Squares of spin sums for a Heisenberg magnet on a graph of seven sites and eleven bonds

Site i has spin sᵢ and spin vector Sᵢ (ħ = 1). Enclose the lowest eigenvalue E₀ of
  (a) H = 2S₁·S₂ + 2S₁·S₃ + S₁·S₄ + 3S₂·S₃ + 3S₂·S₅ + 3S₃·S₅ + 2S₄·S₆ + 2S₄·S₇ + 3S₅·S₆ + 3S₅·S₇ + 3S₆·S₇, with all spins 5/2
  (b) H = S₁·S₂ + S₁·S₃ + 3S₁·S₄ + 3S₂·S₃ + 3S₂·S₅ + 3S₃·S₅ + S₄·S₆ + S₄·S₇ + 3S₅·S₆ + 3S₅·S₇ + 3S₆·S₇, with spin 3/2 on sites 1, 2, 3, 4, 6 and 7; 5/2 on site 5

Bounds are rounded outwards (lower ones down, upper ones up). Percentages come from the rounded numbers as printed, and those for product states are rounded up.

(a) Each Sᵢ² is a number, so any diagonal may be added to the matrix of couplings. The diagonal (7/3, 3, 3, 7/3, 10, 3, 3) makes it positive semidefinite:
  2H + (7/3)S₁² + 3S₂² + 3S₃² + (7/3)S₄² + 10S₅² + 3S₆² + 3S₇² = (1/3)(2S₁ + 3S₂ + 3S₃ + 3S₅)² + (S₁ + S₄ − 2S₅)² + (1/3)(2S₄ + 3S₅ + 3S₆ + 3S₇)².
So E₀ ≥ −[(7/3)·(35/4) + 3·(35/4) + 3·(35/4) + (7/3)·(35/4) + 10·(35/4) + 3·(35/4) + 3·(35/4)]/2 = −350/3 ≥ −116.6667. Not every square can vanish:
  (2S₁ + 3S₂ + 3S₃ + 3S₅)² ≥ 23/4. With A = S₁ and B = S₂ + S₃ + S₅ it equals 6(A + B)² − 2A² + 3B², which is least when A + B, A and B have the spins 1, 5/2 and 3/2.
  (S₁ + S₄ − 2S₅)² ≥ 15. With A = S₁ + S₄ and B = S₅ it equals −2(A + B)² + 3A² + 6B², which is least when the spins are 13/2, 4 and 5/2.
  (2S₄ + 3S₅ + 3S₆ + 3S₇)² ≥ 23/4. With A = S₄ and B = S₅ + S₆ + S₇ it equals 6(A + B)² − 2A² + 3B², which is least when the spins are 1, 5/2 and 3/2.
This adds [(1/3)·(23/4) + 15 + (1/3)·(23/4)]/2, and E₀ ≥ −429/4 = −107.25.

For an upper bound, take coherent spins in a plane, with sites 1 to 7 at 0°, 150°, 210°, 0°, 0°, 150°, 210°. Each bond gives its coupling times sᵢsⱼ times a cosine. Leaving out any zeros, ⟨H⟩ = (25/2)·(−√3/2) + (25/2)·(−√3/2) + 25/4 + (75/4)·(1/2) + (75/4)·(−√3/2) + (75/4)·(−√3/2) + (25/2)·(−√3/2) + (25/2)·(−√3/2) + (75/4)·(−√3/2) + (75/4)·(−√3/2) + (75/4)·(1/2) = 25 − 125√3/2 ≤ −83.2531. For classical vectors of lengths sᵢ the same identity gives H ≥ −250/3, so no product state is more than 0.1% deeper.

To do better, take the state with
  S₂ + S₃ + S₇ (spin 15/2) and S₁ + S₅ (spin 5) coupled to spin 5/2 up, with scalar product −85/2 and ⟨S₁ᶻ⟩ = ⟨S₅ᶻ⟩ = −25/14, ⟨S₂ᶻ⟩ = ⟨S₃ᶻ⟩ = ⟨S₇ᶻ⟩ = 85/42
  the singlet S₄·S₆ = −35/4
In a group of sites at its largest spin p, Sᵢ acts as sᵢ/p times the group's spin, and an inner bond gives sᵢsⱼ. The moments follow from a rule: if spins p and q are coupled to total spin S with Sᶻ = S, the first has the mean z component [S(S+1) + p(p+1) − q(q+1)]/(2S + 2). A bond between separate factors of the state gives ⟨Sᵢᶻ⟩⟨Sⱼᶻ⟩. This gives ⟨H⟩ = 2·(−85/12) + 2·(−85/12) + 3·(25/4) + 3·(−85/12) + 3·(−85/12) + 2·(−35/4) + 3·(−85/12) = −545/6 ≤ −90.8333.

Hence −107.25 ≤ E₀ ≤ −90.8333, a gap of 18% of the trial energy's depth below the spectrum's mean (at 0).

(b) The diagonal (10/3, 3, 3, 10/3, 19/3, 3, 3) makes the couplings positive semidefinite:
  2H + (10/3)S₁² + 3S₂² + 3S₃² + (10/3)S₄² + (19/3)S₅² + 3S₆² + 3S₇² = (1/3)(S₁ + 3S₂ + 3S₃ + 3S₅)² + (1/3)(3S₁ + 3S₄ − S₅)² + (1/3)(S₄ + 3S₅ + 3S₆ + 3S₇)².
So E₀ ≥ −[(10/3)·(15/4) + 3·(15/4) + 3·(15/4) + (10/3)·(15/4) + (19/3)·(35/4) + 3·(15/4) + 3·(15/4)]/2 = −1505/24 ≥ −62.7084. Also
  (S₁ + 3S₂ + 3S₃ + 3S₅)² ≥ 3. With A = S₁ and B = S₂ + S₃ + S₅ it equals 3(A + B)² − 2A² + 6B², which is least when the spins are 1, 3/2 and 1/2.
  (3S₁ + 3S₄ − S₅)² ≥ 35/4. With A = S₁ + S₄ and B = S₅ it equals −3(A + B)² + 12A² + 4B², which is least when the spins are 5/2, 0 and 5/2.
  (S₄ + 3S₅ + 3S₆ + 3S₇)² ≥ 3. With A = S₄ and B = S₅ + S₆ + S₇ it equals 3(A + B)² − 2A² + 6B², which is least when the spins are 1, 3/2 and 1/2.
This adds [(1/3)·3 + (1/3)·(35/4) + (1/3)·3]/2, and E₀ ≥ −241/4 = −60.25.

For an upper bound, take coherent spins in a plane, with sites 1 to 7 at 0°, 90°, 120°, 210°, 270°, 60°, 90°. Then ⟨H⟩ = (9/4)·(−1/2) + (27/4)·(−√3/2) + (27/4)·(√3/2) + (45/4)·(−1) + (45/4)·(−√3/2) + (9/4)·(−√3/2) + (9/4)·(−1/2) + (45/4)·(−√3/2) + (45/4)·(−1) + (27/4)·(√3/2) = −99/4 − 9√3 ≤ −40.3384. For classical vectors the same identity gives H ≥ −979/24, so no product state is more than 1.2% deeper.

To do better, take the state with
  S₂ + S₃ + S₆ + S₇ (spin 6) and S₅ coupled to spin 7/2 up, with scalar product −35/2 and ⟨S₂ᶻ⟩ = ⟨S₃ᶻ⟩ = ⟨S₆ᶻ⟩ = ⟨S₇ᶻ⟩ = 49/36, ⟨S₅ᶻ⟩ = −35/18
  the singlet S₁·S₄ = −15/4
This gives ⟨H⟩ = 3·(−15/4) + 3·(9/4) + 3·(−35/8) + 3·(−35/8) + 3·(−35/8) + 3·(−35/8) + 3·(9/4) = −201/4 = −50.25.

Hence −60.25 ≤ E₀ ≤ −50.25, a gap of 20% of the trial energy's depth below the spectrum's mean (at 0). Numerically (uncertified) E₀ ≈ −53.6339, so the lower bound has 66% of the slack.